Slowest relaxation of a stirred mixture of 4 species

N particles react by
A + C ⇌ 2B, k = 1 forward, 3 back
A + D ⇌ B + C, k = 1 forward, 9 back
B + D ⇌ 2C, k = 1 forward, 3 back
at rates k·nn′/N, or k·n(n − 1)/N for like reactants. Bound the master equation's least nonzero decay rate Δ, over all compositions, as N → ∞.

All bounds are rounded outwards (lower ones down, upper ones up). The percentage width comes from the printed bounds.

Write dp/dt = −Hp/N. Detailed balance holds at A:B:C:D = 3:1:1:3, so H is similar to a sum of positive terms hᵢⱼ, one for each pair of particles. It conserves n(B) + 2n(C) + 3n(D). Two particles: H = [[1,−6], [−1,6]] on AC,BB; H = [[1,−9], [−1,9]] on AD,BC; H = [[1,−6], [−1,6]] on BD,CC; and H = 0 on any other pair. So a pair term has norm 10.

Upper bounds. The fractions obey a′ = −ac − ad + 3b² + 9bc, b′ = 2ac + ad − 6b² − 9bc − bd + 3c², c′ = −ac + ad + 3b² − 9bc + 2bd − 6c², d′ = −ad + 9bc − bd + 3c². Near an equilibrium, linear observables are eigenfunctions up to an error of order 1/√N, so each nonzero eigenvalue x of the linearized dynamics is at least Δ. Among the species present, its matrix is minus the Jacobian. For absent species it is instead minus the rate matrix of one such particle in that background, which counts as lost when a reaction leaves two of them. A search for equilibria with low x gave these examples. By composition A:B:C:D,
1:0:0:0 has [[0,0,0,0], [0,0,0,0], [0,0,1,0], [0,0,0,1]], x²(x − 1)² = 0, so Δ ≤ 1.
0:0:0:1 has [[1,0,0,0], [0,1,0,0], [0,0,0,0], [0,0,0,0]], x²(x − 1)² = 0, so Δ ≤ 1.
1:2:12:216 has [[228,−120,−17,1], [−240,348,−56,1], [−204,−336,163,−5], [216,108,−90,3]]/231, x²(17787x² − 57134x + 41197) = 0, so Δ ≤ 1.093.
3:1:1:3 has [[4,−15,−6,3], [−5,24,−3,−2], [−2,−3,24,−5], [3,−6,−15,4]]/8, x²(2x − 7)² = 0, so Δ ≤ 7/2.
3:2:4:24 has [[28,−48,−15,3], [−32,84,−12,−1], [−20,−24,69,−7], [24,−12,−42,5]]/33, x²(1089x² − 6138x + 8483) = 0, so Δ ≤ (93 − √166)/33 ≤ 2.428.

Lower bounds. H² sums products of pair terms that coincide (≥ 0), share one particle (T) or are disjoint (R ≥ 0). If T + tR ≥ κH for n particles and some fixed t, averaging over the n-subsets of N particles gives T + tR(n − 3)/(N − 3) ≥ κH(N − 2)/(n − 2). For large N the left side is at most H², so Δ ≥ κ/(n − 2). For n = 3, κ is the least generalized eigenvalue away from the zero mode. On the classes of connected states on which H acts, leaving out repeated spectra:
AAC,ABB: H = [[2,−6], [−2,6]], T = [[2,−6], [−2,6]], κ = 1
AAD,ABC,BBB: H = [[2,−9,0], [−2,10,−18], [0,−1,18]], T = [[2,−18,162], [−4,39,−378], [2,−21,216]], κ² − 13κ + 3 = 0, κ = (13 − √157)/2
ABD,ACC,BBC: H = [[2,−6,−18], [−1,8,−6], [−1,−2,24]], T = [[11,18,−252], [3,26,−132], [−14,−44,384]], 5κ² − 88κ + 116 = 0, κ = (44 − 2√339)/5
So Δ ≥ 0.235.
For n = 4, t = 1, κ is the least generalized eigenvalue away from the zero mode. On the classes of connected states on which H acts, leaving out repeated spectra:
AAAC,AABB: H = [[3,−6], [−3,6]], T + R = [[6,−12], [−6,12]], κ = 2
AAAD,AABC,ABBB: H = [[3,−9,0], [−3,11,−18], [0,−2,18]], T + R = [[6,−36,162], [−12,80,−396], [6,−44,234]], κ² − 15κ + 8 = 0, κ = (15 − √193)/2
AABD,AACC,ABBC,BBBB: H = [[3,−6,−18,0], [−1,10,−6,0], [−2,−4,25,−36], [0,0,−1,36]], T + R = [[24,36,−288,648], [6,60,−150,216], [−32,−100,492,−1944], [2,4,−54,1080]], 2κ³ − 101κ² + 1284κ − 2904 = 0, κ = 2.875
AACD,ABBD,ABCC,BBBC: H = [[4,−6,−18,0], [−2,9,−6,−27], [−2,−2,26,−18], [0,−1,−2,45]], T + R = [[30,0,−324,486], [0,66,−78,−1080], [−36,−26,524,−1098], [6,−40,−122,1692]], 9κ³ − 529κ² + 7468κ − 17238 = 0, κ = 2.859
AADD,ABCD,ACCC,BBBD,BBCC: H = [[4,−9,0,0,0], [−4,12,−18,−18,−36], [0,−1,21,0,−6], [0,−1,0,21,−6], [0,−1,−3,−3,48]], T + R = [[12,−54,162,162,324], [−24,138,−360,−360,−1584], [4,−20,330,36,−336], [4,−20,36,330,−336], [4,−44,−168,−168,1932]], (κ − 14)(3κ³ − 176κ² + 2254κ − 2532) = 0, κ = 1.241
So Δ ≥ 0.276.

Lower bounds on Δ as n grows. Knabe's version uses only the n-particle gap ε and the pair term's norm, and the other columns are κ/(n − 2):
n | largest matrix | gap ε of H ≥ | Knabe (ε − 10)/(n − 2) | t = 0 | t = 1 | t = 100 | seconds
3 | 3 | 8 | none | 0.235 | 0.235 | 0.235 | 0.05
4 | 5 | 9 | none | 0.276 | 0.276 | 0.276 | 0.07
5 | 6 | 10 | none | 0.311 | 0.311 | 0.311 | 0.09
7 | 10 | 11.18 | 0.236 | 0.365 | 0.365 | 0.365 | 0.1
10 | 18 | 12.61 | 0.326 | 0.423 | 0.423 | 0.423 | 0.2
15 | 36 | 15.46 | 0.42 | 0.489 | 0.489 | 0.489 | 0.4
25 | 91 | 22.06 | 0.524 | 0.569 | 0.569 | 0.569 | 1

So 0.569 ≤ Δ ≤ 1, a width of 43% of the upper bound. A worst state (uncertified) at n = 25, t = 100 has mean composition 94:3:≈0:3%, against 100:0:0:0% for the nearest tied best equilibrium above.